Relaxation rate of a kinetically constrained spin chain

In equilibrium the sites of an infinite chain independently hold 0 or 1, with probabilities 2/3 and 1/3. Site i is redrawn at rate 1 in the surroundings ·11 and at rate 2 in the surroundings ·00, ·01 (the dot is site i), and is frozen otherwise. Bound the generator's gap Δ.

All bounds are rounded outwards (lower ones down, upper ones up). The percentage width comes from the printed bounds, as does the percentage after “at least”, which is rounded down.

Minus the generator is H = Σhᵢ, where hᵢ = g(1 − average over site i), and the rate g depends on the context, which is written with a dot for that site. A site with 11 on its right is always mobile, so that string can spread to free any site, and only constants are invariant.

On 2 free sites (in parentheses) between fixed ones, the nonzero blocks of H are
(00,01,10,11)00 (and 1 more with this spectrum): [[4,−2,−2,0], [−4,4,0,0], [−4,0,6,−2], [0,0,−4,4]]/3, characteristic polynomial x(x − 2)(3x² − 12x + 8), eigenvalues 0, (6 − 2√3)/3, 2, (6 + 2√3)/3
(00,10)10: [[2,−2], [−4,4]]/3, eigenvalues 0, 2
(00,01,10,11)11: [[3,−1,−2,0], [−2,3,0,−1], [−4,0,5,−1], [0,−2,−2,4]]/3, characteristic polynomial x(x − 1)(3x² − 12x + 11), eigenvalues 0, 1, (6 − √3)/3, (6 + √3)/3
(01,11)10: [[1,−1], [−2,2]]/3, eigenvalues 0, 1

On 3 free sites, the slowest blocks of H are
(000,001,010,011,100,101,110,111)00 (and 1 more with this spectrum): [[6,−2,−2,0,−2,0,0,0], [−4,6,0,0,0,−2,0,0], [−4,0,6,−2,0,0,0,0], [0,0,−4,5,0,0,0,−1], [−4,0,0,0,8,−2,−2,0], [0,−4,0,0,−4,8,0,0], [0,0,0,0,−4,0,6,−2], [0,0,0,−2,0,0,−4,6]]/3, characteristic polynomial x(x − 2)(3x² − 12x + 8)(27x⁴ − 297x³ + 1134x² − 1740x + 856), eigenvalues 0, (6 − 2√3)/3, 0.930, 2, 2.37, …
(000,010,100,110)10: [[4,−2,−2,0], [−4,4,0,0], [−4,0,6,−2], [0,0,−4,4]]/3, characteristic polynomial x(x − 2)(3x² − 12x + 8), eigenvalues 0, (6 − 2√3)/3, 2, (6 + 2√3)/3
(000,001,010,011,100,101,110,111)11: [[5,−1,−2,0,−2,0,0,0], [−2,5,0,−1,0,−2,0,0], [−4,0,5,−1,0,0,0,0], [0,−2,−2,5,0,0,0,−1], [−4,0,0,0,7,−1,−2,0], [0,−4,0,0,−2,7,0,−1], [0,0,0,0,−4,0,5,−1], [0,0,0,−2,0,−2,−2,6]]/3, characteristic polynomial x(x − 1)(3x² − 12x + 11)(27x⁴ − 270x³ + 954x² − 1386x + 671), eigenvalues 0, 0.979, 1, (6 − √3)/3, 2.29, …

A short certificate, checked exactly, is M = 0.53{h₁,h₂} + 0.47{h₂,h₃} + {h₁,h₃} + ΣᵢΣ_P aᵢ(P) g(P) Pᵢ ≥ 0, where h = Σg(P) P, with one projector P for each context:
context | g | a₁, a₂, a₃ | g − Σa
·00 | 2 | 0.43, 0.75, 0.4 | 0.42
·01 | 2 | 0.2, 0.9, 0.48 | 0.42
·11 | 1 | 0.55, 0.01, 0.02 | 0.42
The anticommutators have total weight 1 at each distance up to 2, as in H², and farther terms commute and have products ≥ 0. So the translates of M add up to at most H² − 0.42H, and Δ ≥ 0.42.

Upper bounds. A test function Σₓe^(ikx)uₓ gives Δ ≤ f/S, its Dirichlet form over its variance, per site. Below, [w] is 1 where the string w occurs and 0 elsewhere. For u = [01] at k = π, f sums probability × rate × |change|² over one direction of each move that contributes: 0(1→0)0 4/27 × 4/3 × 1; 0(1→0)11 2/81 × 2/3 × 4; 1(1→0)11 1/81 × 2/3 × 1. S is the Fourier sum of the covariances at all distances, and both come from unrounded values. The best few distinct bounds from each length of string, with k the best multiple of π/2 or π/3 for each u:
u | mean | covariance at distance 0, 1, … | k | S | f | Δ ≤
[0] | 2/3 | 2/9 | 0 | 2/9 | 26/81 | 13/9
[00] | 4/9 | 20/81, 8/81 | 0 | 4/9 | 220/243 | 55/27
[01] | 2/9 | 14/81, −4/81 | π | 22/81 | 22/81 | 1
[010] | 4/27 | 92/729, −16/729, 8/729 | π | 140/729 | 196/729 | 7/5
[011] | 2/27 | 50/729, −4/729, −4/729 | 0 | 34/729 | 50/729 | 25/17
[0111] | 2/81 | 158/6561, −4/6561, −4/6561, −4/6561 | 0 | 134/6561 | 250/6561 | 125/67
[01111] | 2/243 | 482/59049, −4/59049, −4/59049, −4/59049, … | 0 | 50/6561 | 1066/59049 | 533/225
[011111] | 2/729 | 0.00274, −4/531441, −4/531441, −4/531441, … | 0 | 0.00266 | 0.00783 | 2.95
Optimizing u on 2, 3, 7, 9 sites (2, 4, 64, 256 parameters, 0.5 s) gives Δ ≤ 0.987, 0.956, 0.943209, 0.943208.

Lower bounds. Let εₘ be the least nonzero level of m consecutive terms with the worst fixed boundary. Terms more than 2 apart commute, so their products are ≥ 0, and ‖h‖ ≤ 2. Squaring the block and adding its translates, as Knabe did, then gives Δ ≥ (mεₘ − 2² × 2)/(m − 2), which no length below makes positive. More flexibly, a semidefinite program makes Σᵢⱼhᵢhⱼ/(m − |i − j|) − γΣhᵢ/m + Y⊗1 − 1⊗Y ≥ 0 on the block, where Y acts on the excited states of m − 1 terms, within each class of strings that they connect. Over all translates Y cancels and only distant products are missing, so H² ≥ γH and Δ ≥ γ.
m | largest matrix | εₘ ≥ | that boundary | unknowns in Y | γ | seconds
3 | 8 | 0.8452 | …00 | 20 | 0.829 | 0.03
4 | 16 | 0.8452 | …00 | 96 | 0.9394 | 0.05
5 | 32 | 0.8452 | …00 | 416 | 0.94294 | 0.1
6 | 64 | 0.8452 | …00 | 1728 | 0.943198 | 2
7 | 128 | 0.8452 | …00 | – | not run | 0.04
8 | 256 | 0.8452 | …00 | – | not run | 0.1

What mattered at m = 6. Each version of that inequality is limited by a worst block state (uncertified), whose products at distance 0, 1, … add up to about the best γ, in units of its energy. With Y = 0 it has ≈0, ≈0, ≈0, 17, 50, 33% of its energy on successive terms (averaged over degenerate states), whereas Y forces equal shares.
version | % of its energy in the leading contexts | products by distance | γ
Y = 0 | ·00: 67, ·01: 33 | 2.000, −1.386, ≈0, ≈0, ≈0, ≈0 | 0.614
no products beyond distance 2 | ·00: 64, ·11: 19, ·01: 17 | 1.808, −0.863, −0.037 | 0.908
full | ·00: 59, ·11: 23, ·01: 18 | 1.774, −0.815, −0.032, 0.015, 0.001, 0.0001 | 0.943198

So 0.943198 ≤ Δ ≤ 0.943208, a width of 0.0011% of the upper bound. The level ε₈ ≤ 0.8453, with ≈0, ≈0, ≈0, ≈0, ≈0, 17, 50, 33% of its energy on successive terms (averaged over its degenerate states), lies at least 10% below Δ: the ends put it inside the bulk gap.